A quantum Hall bilayer at total filling 1/4 of the n = 1 Landau level, with bare Coulomb repulsion

Spin-polarized electrons, half in each of two infinite planes, are confined to the n = 1 Landau level, at total filling ν = 1/4, with no tunnelling. Lengths are in magnetic lengths ℓ, and energies in e²/ℓ. The pair potential is v(r) = 1/r, with transform v̂(k) = 2π/k. The level's form factor is F = 1 − (1/2)x, with x = k². Between the layers it is v_o = v(√(r² + d²)), for separations d = 0.3, 0.8 and 3. We bound ε, the least interaction energy per particle less the uniform mean field, in this projected model.

Bounds are rounded outwards: lower ones and their terms down, and upper ones (the trial states' energies) up. Gaps and percentages come from the printed numbers.

A particle has on average aₘ ≥ 0 partners of relative angular momentum m in its own layer, and bₘ ≥ 0 in the other. The guiding centres Rⱼ have three nonnegative structure factors s = ⟨|Σⱼσⱼ exp(ik·Rⱼ)|²⟩/N, averaged over angles. In s₊, σ = 1 and the mean density's peak is removed; in s₋, σ = ±1 by layer; and in sₓ, σ flips the layer. With [f] = ∫s f exp(−x/2) dx, x = k² and Laguerre's Lₘ(x),

aₘ = 1/4 − 2(−1)ᵐ + ([Lₘ]₊ + [Lₘ]₋)/2, bₘ = 1/4 + ([Lₘ]₊ − [Lₘ]₋)/2, [Lₘ]ₓ = (−1)ᵐ(2 − bₘ).

The last relation holds because swapping a pair's labels is, by the statistics, swapping its positions. Likewise aₘ = 0 for even m. With U_± = F²(v̂ ± v̂_o)/(8π), ε = ε₀ + ([U₊]₊ + [U₋]₋)/2, where ε₀ = −½∫(U₊ + U₋) exp(−x/2) dx = −0.47000, rounded down. Since s ≥ 0, any W ≤ U has [W] ≤ [U], and any Y ≥ 0 has [Y] ≥ 0. A certificate is a W whose moment the constraints bound from below. Interval arithmetic proves each inequality for all x > 0.

d = 0.3.
W₊ = 0.0975L₀ + 0.015L₁ + 0.078L₂ + 0.0155L₃ = 0.206 − 0.2175x + 0.1245x²/2 − 0.0155x³/6 ≤ U₊
W₋ = 0.0315L₀ + 0.004L₁ + 0.028L₂ + 0.0025L₃ = 0.066 − 0.0675x + 0.0355x²/2 − 0.0025x³/6 ≤ U₋
Y = 0.001L₀ ≥ 0

x | 0.5 | 1.2 | 2 | 4 | 6.8 | 8 | 15
U₊ | 0.3597 | 0.0628 | 0 | 0.1936 | 0.8048 | 1.136 | 3.581
W₊ | 0.1125 | 0.0302 | −0.0007 | 0.1667 | 0.7932 | 1.127 | 2.231
U₋ | 0.0380 | 0.0102 | 0 | 0.0564 | 0.2997 | 0.4550 | 1.874
W₋ | 0.0366 | 0.0098 | −0.0013 | 0.0533 | 0.2967 | 0.4487 | 1.641
Y | 0.0010 | 0.0010 | 0.0010 | 0.0010 | 0.0010 | 0.0010 | 0.0010

So [W₊]₊ + [W₋]₋ − [Y]ₓ = 0.394 − 0.412ν + 0.067b₀ + 0.019a₁ + 0.011b₁ + 0.05b₂ + 0.018a₃ + 0.013b₃, and ε ≥ −0.47000 + 0.14550 = −0.32450.

d = 0.8.
W₊ = 0.0805L₀ + 0.0155L₁ + 0.062L₂ + 0.012L₃ = 0.17 − 0.1755x + 0.098x²/2 − 0.012x³/6 ≤ U₊
W₋ = 0.0645L₀ + 0.0155L₁ + 0.05L₂ + 0.009L₃ = 0.139 − 0.1425x + 0.077x²/2 − 0.009x³/6 ≤ U₋

x | 0.5 | 1.2 | 1.9 | 4 | 6.8 | 7.9 | 10 | 15
U₊ | 0.3118 | 0.0517 | 0.0006 | 0.1502 | 0.6208 | 0.8558 | 1.366 | 2.850
W₊ | 0.0943 | 0.0265 | −0.0003 | 0.1240 | 0.6135 | 0.8556 | 1.315 | 1.813
U₋ | 0.0859 | 0.0213 | 0.0003 | 0.0998 | 0.4836 | 0.6924 | 1.164 | 2.604
W₋ | 0.0772 | 0.0208 | −0.0031 | 0.0890 | 0.4786 | 0.6765 | 1.064 | 1.602

So [W₊]₊ + [W₋]₋ = 0.41 − 0.34ν + 0.016b₀ + 0.031a₁ + 0.012b₂ + 0.021a₃ + 0.003b₃, and ε ≥ −0.47000 + 0.16250 = −0.30750.

d = 3.
W₊ = 0.1235L₀ + 0.048L₁ + 0.0785L₂ + 0.0245L₃ + 0.009L₄ + 0.003L₅ = 0.2865 − 0.3295x + 0.236x²/2 − 0.0905x³/6 + 0.024x⁴/24 − 0.003x⁵/120 ≤ U₊
W₋ = 0.1215L₀ + 0.048L₁ + 0.0785L₂ + 0.0245L₃ + 0.009L₄ + 0.003L₅ = 0.2845 − 0.3295x + 0.236x²/2 − 0.0905x³/6 + 0.024x⁴/24 − 0.003x⁵/120 ≤ U₋
Y = 0.001L₀ ≥ 0

x | 0.5 | 1.1 | 1.3 | 2 | 2.7 | 5 | 9.3 | 12.8
U₊ | 0.2227 | 0.0503 | 0.0277 | 0 | 0.0188 | 0.2519 | 1.092 | 2.038
W₊ | 0.1494 | 0.0482 | 0.0272 | −0.0060 | 0.0097 | 0.2505 | 1.037 | 2.024
U₋ | 0.1750 | 0.0462 | 0.0260 | 0 | 0.0185 | 0.2513 | 1.092 | 2.038
W₋ | 0.1474 | 0.0462 | 0.0252 | −0.0080 | 0.0077 | 0.2485 | 1.035 | 2.022
Y | 0.0010 | 0.0010 | 0.0010 | 0.0010 | 0.0010 | 0.0010 | 0.0010 | 0.0010

So [W₊]₊ + [W₋]₋ − [Y]ₓ = 0.536 − 0.573ν + 0.003b₀ + 0.096a₁ + 0.049a₃ + 0.006a₅, and ε ≥ −0.47000 + 0.19637 = −0.27363.

Upper bounds come from Hartree–Fock states. In a coherent one every electron is in the layers' even superposition, and in a staggered one each layer has its own shifted copy of the pattern.

State | d = 0.3 | d = 0.8 | d = 3
coherent uniform occupation | −0.1035 | −0.0918 | −0.0754
coherent stripes | −0.2592 (period 5.2) | −0.2401 (period 5.3) | −0.1968 (period 5.3)
coherent triangular Wigner crystal | −0.2859 | −0.2648 | −0.2152
coherent triangular crystal of 2-particle bubbles | −0.2575 | −0.2399 | −0.1990
coherent triangular crystal of 3-particle bubbles | −0.2049 | −0.1929 | −0.1674
staggered stripes | −0.2578 (period 10.3) | −0.2356 (period 9.7) | −0.2121 (period 6.5)
staggered triangular Wigner crystal | −0.2669 | −0.2599 | −0.2502
staggered square Wigner crystal | −0.2826 | −0.2696 | −0.2499
staggered square crystal of 2-particle bubbles | −0.2510 | −0.2281 | −0.1767

Optimized lower bounds follow, first from the pair constraints up to a given m, and last with one group of them left out.

Constraints | d = 0.3 | d = 0.8 | d = 3 | Time
s ≥ 0 alone | −0.4700 | −0.4700 | −0.4700 | –
m ≤ 1 | −0.4700 | −0.4700 | −0.4700 | 0.08 s
m ≤ 3 | −0.3216 | −0.3058 | −0.2958 | 0.2 s
m ≤ 5 | −0.3148 | −0.2942 | −0.2713 | 0.2 s
m ≤ 7 | −0.3146 | −0.2930 | −0.2634 | 0.3 s
m ≤ 11 | −0.3145 | −0.2929 | −0.2602 | 0.4 s
m ≤ 15 | −0.3142 | −0.2925 | −0.2601 | 0.5 s
m ≤ 19 | −0.3141 | −0.2922 | −0.2601 | 0.7 s
m ≤ 19 without the statistics' zeros | −0.3141 | −0.2923 | −0.2601 | –
m ≤ 18 without aₘ ≥ 0 | −0.3407 | −0.3330 | −0.3306 | –
m ≤ 19 without bₘ ≥ 0 | −0.3765 | −0.3101 | −0.2614 | –
m ≤ 19 without sₓ ≥ 0 | −0.3141 | −0.2922 | −0.2601 | –

With gaps relative to the best trial energy:
At d = 0.3, −0.3141 ≤ ε ≤ −0.2859 (9.9%).
At d = 0.8, −0.2922 ≤ ε ≤ −0.2696 (8.4%).
At d = 3, −0.2601 ≤ ε ≤ −0.2502 (4.0%).

The first amplitudes at the relaxations' optima are uncertified, and 0 means under 0.0005.

m | 0 | 1 | 2 | 3 | 4 | 5 | 6 | 7
pseudopotential Vₘ in a layer | 0.609 | 0.415 | 0.450 | 0.315 | 0.264 | 0.232 | 0.210 | 0.194
d = 0.3, Vₘ across | 0.542 | 0.406 | 0.392 | 0.309 | 0.261 | 0.231 | 0.209 | 0.193
d = 0.3, aₘ | 0 | 0 | 0 | 0 | 0 | 0 | 0 | 1.37
d = 0.3, bₘ | 0 | 0 | 0 | 0 | 0 | 0 | 1.32 | 3.33
d = 0.8, Vₘ across | 0.456 | 0.372 | 0.335 | 0.287 | 0.251 | 0.225 | 0.205 | 0.190
d = 0.8, aₘ | 0 | 0 | 0 | 0 | 0 | 0 | 0 | 0.24
d = 0.8, bₘ | 0 | 0 | 0 | 0 | 0 | 0 | 2.58 | 1.92
d = 3, Vₘ across | 0.256 | 0.235 | 0.218 | 0.203 | 0.190 | 0.179 | 0.170 | 0.161
d = 3, aₘ | 0 | 0 | 0 | 0 | 0 | 0 | 0 | 0
d = 3, bₘ | 0 | 0 | 0 | 0 | 0 | 3.05 | 0 | 0